Bounds on the magnetization curve of the spin-1 Heisenberg antiferromagnet on the breathing pyrochlore lattice, J = (1/3, 1)

Spins 1 sit on the infinite breathing pyrochlore lattice. Its 3D cell has four sites (A1 to A4), and A2(0,0,1) is A2 shifted by (0,0,1) cells. Each cell's twelve bonds form two symmetry classes:
class 1, J₁ = 1/3: A1–A2, A1–A3, A1–A4, A2–A3, A2–A4, A3–A4 (making tetrahedra)
class 2, J₂ = 1: A1–A2(0,0,1), A1–A3(0,−1,0), A1–A4(−1,0,0), A2–A3(0,−1,−1), A2–A4(−1,0,−1), A3–A4(−1,1,0) (making tetrahedra)
H = Σ J Sᵢ·Sⱼ − h Σ Sᶻᵢ counts each bond once, with ħ = 1. Bound the ground-state energy per site e at every h ≥ 0, and the field h* at which all spins become polarized.

Decimal bounds and ranges are rounded outwards (lower ends down, upper ends up). Gaps come from the rounded bounds.

Let c₁, c₂ be the mean of ⟨S·S⟩ over each class, and m that of ⟨Sᶻ⟩. Then e = (1/2)c₁ + (3/2)c₂ − hm. A piece with total spin T has Tᶻ ≤ T, so any rising line under its levels, plotted against T, is an operator inequality in Tᶻ. Averaged over the piece's symmetry copies, it holds for these means in any state. S₁, S₂, … are a piece's spins as listed, and a sum of spins shares its letter with its quantum number.

The bond A1–A2 has levels −2, −1, 1 at T = 0, 1, 2, so c₁ ≥ max[−2, 2m − 2, 4m − 3].
The bond A1–A2(0,0,1) likewise gives c₂ ≥ max[−2, 2m − 2, 4m − 3].
(a) On the tetrahedron {A1, A2(0,0,1), A3(0,−1,0), A4(−1,0,0)}, T = S₁+S₂+S₃+S₄ gives S₁·S₂ + S₁·S₃ + S₁·S₄ + S₂·S₃ + S₂·S₄ + S₃·S₄ = (1/2)T(T+1) − 4. Its lowest level for each T is −4, −3, −1, 2, 6 at T = 0, 1, 2, 3, 4, and Tᶻ averages to 4m. So
  6c₂ ≥ max[−4, 4m − 4, 8m − 5, 12m − 7, 16m − 10].
(b) The tetrahedron {A1, A2, A3, A4} has the levels of (a), and Tᶻ averages to 4m. So
  6c₁ ≥ max[−4, 4m − 4, 8m − 5, 12m − 7, 16m − 10].

Minimizing e under these, with c₁ ≤ 1, c₂ ≤ 1 and |m| ≤ 1, gives a broken line:
h | optimal c₁, c₂ | optimal m | e ≥
0 to 4/3 | −2/3, −2/3 | 0 | −4/3
4/3 to 8/3 | −1/2, −1/2 | 1/4 | −1 − (1/4)h
8/3 to 4 | −1/6, −1/6 | 1/2 | −1/3 − (1/2)h
4 to 16/3 | 1/3, 1/3 | 3/4 | 2/3 − (3/4)h
above 16/3 | 1, 1 | 1 | 2 − h
As e is concave in h, and its slope is at least −1, only the corners need proof, each by a positive combination of the inequalities:
  h = 0: e = (3/2)c₂ + (1/2)c₁ ≥ −1 − 1/3 = −4/3
  h = 4/3: e = (1/2)(3c₂ − 2m) + (1/6)(3c₁ − 2m) ≥ −1 − 1/3 = −4/3
  h = 8/3: e = (1/2)(3c₂ − 4m) + (1/6)(3c₁ − 4m) ≥ −5/4 − 5/12 = −5/3
  h = 4: e = (3/2)(c₂ − 2m) + (1/2)(c₁ − 2m) ≥ −7/4 − 7/12 = −7/3
  h = 16/3: e = (1/2)(3c₂ − 8m) + (1/6)(3c₁ − 8m) ≥ −5/2 − 5/6 = −10/3

Trial states give upper bounds. In the cone state the spins have azimuth 0° at A1, 0° at A2, 180° at A3, 180° at A4 in every cell, and one polar angle θ. So e ≤ −(2/3) sin²θ + 2 cos²θ − h cos θ, which is least at cos θ = (3/16)h, up to 1.
State 1 has each class-2 tetrahedron at its lowest level with T = Tᶻ = 0: c₁ = 0, c₂ = −2/3 and m = 0, so e ≤ −1.
State 2 has each class-2 tetrahedron at its lowest level with T = Tᶻ = 1, shared equally by its sites: c₁ = 1/16, c₂ = −1/2 and m = 1/4, so e ≤ −23/32 − (1/4)h.
State 3 has each class-2 tetrahedron at its lowest level with T = Tᶻ = 2, shared equally by its sites: c₁ = 1/4, c₂ = −1/6 and m = 1/2, so e ≤ −1/8 − (1/2)h.
State 4 has each class-2 tetrahedron at its lowest level with T = Tᶻ = 3, shared equally by its sites: c₁ = 9/16, c₂ = 1/3 and m = 3/4, so e ≤ 25/32 − (3/4)h.
State 5 has all spins up: c₁ = 1, c₂ = 1 and m = 1, so e ≤ 2 − h.

The pieces are added one at a time below. Gaps are relative to 1.000, the size of the trial energy at h = 0. The last column is what the inequalities allow once e is at most the trial energy, before that is rounded.
h | e ≥ from bonds | with (a) | with (b) | e ≤ | gap | m over its saturated value
0 | −4.000 | −2.000 | −1.334 | −1.000 (state 1) | 33% | ≤ 0.25
1 | −4.000 | −2.000 | −1.334 | −1.000 (state 1) | 33% | ≤ 0.40
2 | −4.000 | −2.000 | −1.500 | −1.218 (state 2) | 28% | ≤ 0.56
3 | −4.000 | −2.250 | −1.834 | −1.625 (state 3) | 21% | 0.17 to 0.71
4 | −4.000 | −2.750 | −2.334 | −2.218 (state 4) | 12% | 0.41 to 0.84
5 | −4.500 | −3.250 | −3.084 | −3.010 (cone) | 7.4% | 0.67 to 0.97

Above h = 16/3 the lower bound equals the polarized state's energy, so h* ≤ 16/3 < 5.334. The cone is lower than that state up to h = 16/3. So h* = 16/3 exactly.